Twelve strictly correlated dipoles in a super-Gaussian dot

In the continuous plane, twelve dipoles have a density ρ ∝ exp(−r³). Pairs at distance d repel with w = 1/d³. V is the least mean repulsion of any plan, a joint distribution of the 12 positions with density ρ.

Bounds on V are rounded outwards (lower ones down, upper ones up), and percentages come from the printed numbers unless stated otherwise.

A first bound uses only ∫r²ρ ≈ 12·0.659 ≈ 7.91. As Σ_{i<j} d² = 12Σ|r_i|² − |Σr_i|², the mean d² of the 66 pairs is at most (2/11)·7.91 ≈ 1.44, and since w is falling and convex in d², V is at least 66 times w at that d²: V ≥ 38.

Upper bounds. The mean number N(r) within r is 1, 2, … at r = 0.275, 0.393, 0.486, 0.569, 0.646, 0.722, 0.799, 0.880, 0.970, 1.08, 1.23. Cut ρ into 2400 thin annuli of equal weight, deal them into 200 equally likely configurations, optimize each one's angles and rotate it at random. Placing dipoles at N(r) = t, 1 + t, 2 + t, … for 0 < t < 1 gives V ≤ 135.16, the zigzag t, 2 − t, 2 + t, 4 − t, 4 + t, … gives 133.02, and annealing the deal gives 131.77 (9 s).

Lower bounds. Suppose w ≥ g = u(r) + u(r′) + Σ_{l≤L} K_l(r, r′) cos lθ at all radii and mutual angles θ, where each kernel K_l is positive semidefinite. Summed over all pairs and self-pairs, its term is a sum of squared multipole moments, which average at least those of ρ (zero for l > 0). So V ≥ 11∫ρu + ½∬ρρK₀ − ½Σ∫ρK_l(r, r). A semidefinite program finds g in 20 radial splines, and interval arithmetic checks it everywhere, lowering it slightly where needed. Gaps to the best plan are relative to its repulsion:
L | unknowns | V ≥ | gap | time | g at r = r′ = 0.72
0 | 210 | 43.27 | 67% | 5 s | 0.335
1 | 420 | 82.71 | 37% | 9 s | 0.917 + 0.989 cos θ
2 | 630 | 107.73 | 18% | 9 s | 1.741 + 2.454 cos θ + 1.048 cos 2θ
3 | 840 | 122.02 | 7.4% | 11 s | 2.674 + 4.085 cos θ + 2.265 cos 2θ + 0.905 cos 3θ
4 | 1050 | 128.27 | 2.7% | 16 s | 3.515 + 5.480 cos θ + 3.413 cos 2θ + 1.709 cos 3θ + 0.596 cos 4θ
6 | 1470 | 130.56 | 0.92% | 20 s | 4.239 + 6.650 cos θ + 4.389 cos 2θ + 2.472 cos 3θ + 1.151 cos 4θ + 0.391 cos 5θ + 0.068 cos 6θ
8 | 1890 | 130.58 | 0.90% | 27 s | 4.233 + 6.639 cos θ + 4.382 cos 2θ + 2.467 cos 3θ + 1.147 cos 4θ + 0.390 cos 5θ + 0.068 cos 6θ + 0.002 cos 7θ + 0.002 cos 8θ

So 130.58 ≤ V ≤ 131.77. What follows is uncertified. In the best plan, multipole fluctuations account for 4% of the unrounded gap (l = 0), 12% (l = 1), 8% (l = 2), 7% (l = 3), 4% (l = 4) and 3% (l = 6). The rest is any other l, w − g on the plan's pairs, and discretization.

The bound's derivative approximates the Kantorovich potential v = δV/δρ; a trap −v would balance the repulsion. The last three columns are averages over the best plan, for a dipole at r and for the count within r:
r | N(r) | ρ | v − v(1.5) | outward force | distance to nearest neighbour | count's variance
0.12 | 0.19 | 4.2 | 55.8 | 23 | 0.53 | 0.15
0.21 | 0.58 | 4.2 | 53.8 | 28 | 0.53 | 0.24
0.37 | 1.78 | 4.0 | 47.7 | 53 | 0.50 | 0.46
0.49 | 3.05 | 3.8 | 41.0 | 62 | 0.52 | 0.29
0.58 | 4.14 | 3.5 | 35.2 | 65 | 0.52 | 0.67
0.68 | 5.44 | 3.1 | 28.5 | 69 | 0.52 | 0.44
0.77 | 6.63 | 2.7 | 22.7 | 58 | 0.57 | 0.23
0.86 | 7.76 | 2.2 | 17.6 | 53 | 0.58 | 0.30
0.97 | 9.00 | 1.7 | 12.3 | 42 | 0.62 | 0.68
1.1 | 10.18 | 1.1 | 7.52 | 31 | 0.66 | 0.34
1.3 | 11.32 | 0.47 | 2.73 | 20 | 0.75 | 0.31
1.5 | 11.81 | 0.14 | 0 | 11 | 0.91 | 0.15

How closely the rounded series for g follow w at r = r′ = 0.72:
θ | w | L = 1 | L = 2 | L = 4 | L = 8
15° | 150.598 | 1.872 | 5.019 | 13.270 | 16.858
30° | 19.316 | 1.773 | 4.390 | 9.669 | 11.192
45° | 5.976 | 1.616 | 3.476 | 5.585 | 5.764
60° | 2.679 | 1.412 | 2.444 | 2.542 | 2.584
75° | 1.484 | 1.173 | 1.469 | 1.067 | 1.359
90° | 0.947 | 0.917 | 0.693 | 0.698 | 0.932
105° | 0.671 | 0.661 | 0.198 | 0.647 | 0.662
120° | 0.516 | 0.423 | −0.010 | 0.480 | 0.487
150° | 0.372 | 0.061 | 0.140 | 0.178 | 0.371
180° | 0.335 | −0.072 | 0.335 | 0.335 | 0.334

Each program's dual is a relaxed pair distribution. In any plan 12 + 2⟨Σ_{i<j} cos lθ⟩ is a mean square, but these distributions need to keep it nonnegative only for l ≤ L:
l | L = 1 | L = 2 | L = 4 | L = 8 | plan
1 | 0.7 | 0.1 | 0.2 | 0.4 | 0.5
2 | −114 | 1.6 | 0.4 | 0.4 | 0.5
3 | 41 | −100 | 2.7 | 0.7 | 1.3
4 | 128 | 52 | 6 | 8 | 4
5 | −35 | 21 | −54 | 4 | 5
6 | −86 | 99 | 73 | 1.8 | 4

Some of the plan's configurations, as radii and angles from the outermost, with their repulsion before rounding:
1.3 at 0°, 1.1 at 120°, 1.0 at 307°, 0.96 at 244°, 0.95 at 184°, 0.76 at 38°, 0.58 at 85°, 0.57 at 347°, 0.51 at 145°, 0.49 at 282°, 0.44 at 214°, 0.088 at 40°: repulsion 130
1.3 at 0°, 1.2 at 122°, 1.0 at 298°, 0.98 at 186°, 0.85 at 242°, 0.71 at 37°, 0.67 at 86°, 0.59 at 343°, 0.56 at 141°, 0.42 at 282°, 0.39 at 204°, 0.15 at 56°: repulsion 131
1.6 at 0°, 1.1 at 130°, 1.1 at 299°, 0.87 at 240°, 0.82 at 183°, 0.76 at 34°, 0.70 at 83°, 0.64 at 343°, 0.49 at 287°, 0.46 at 135°, 0.33 at 215°, 0.19 at 35°: repulsion 129
1.4 at 0°, 1.3 at 142°, 0.93 at 306°, 0.90 at 195°, 0.79 at 251°, 0.78 at 46°, 0.77 at 95°, 0.58 at 357°, 0.57 at 145°, 0.36 at 296°, 0.35 at 208°, 0.23 at 69°: repulsion 131
1.5 at 0°, 1.1 at 95°, 0.93 at 175°, 0.93 at 50°, 0.89 at 317°, 0.71 at 221°, 0.68 at 269°, 0.64 at 130°, 0.63 at 6°, 0.36 at 71°, 0.27 at 183°, 0.26 at 313°: repulsion 133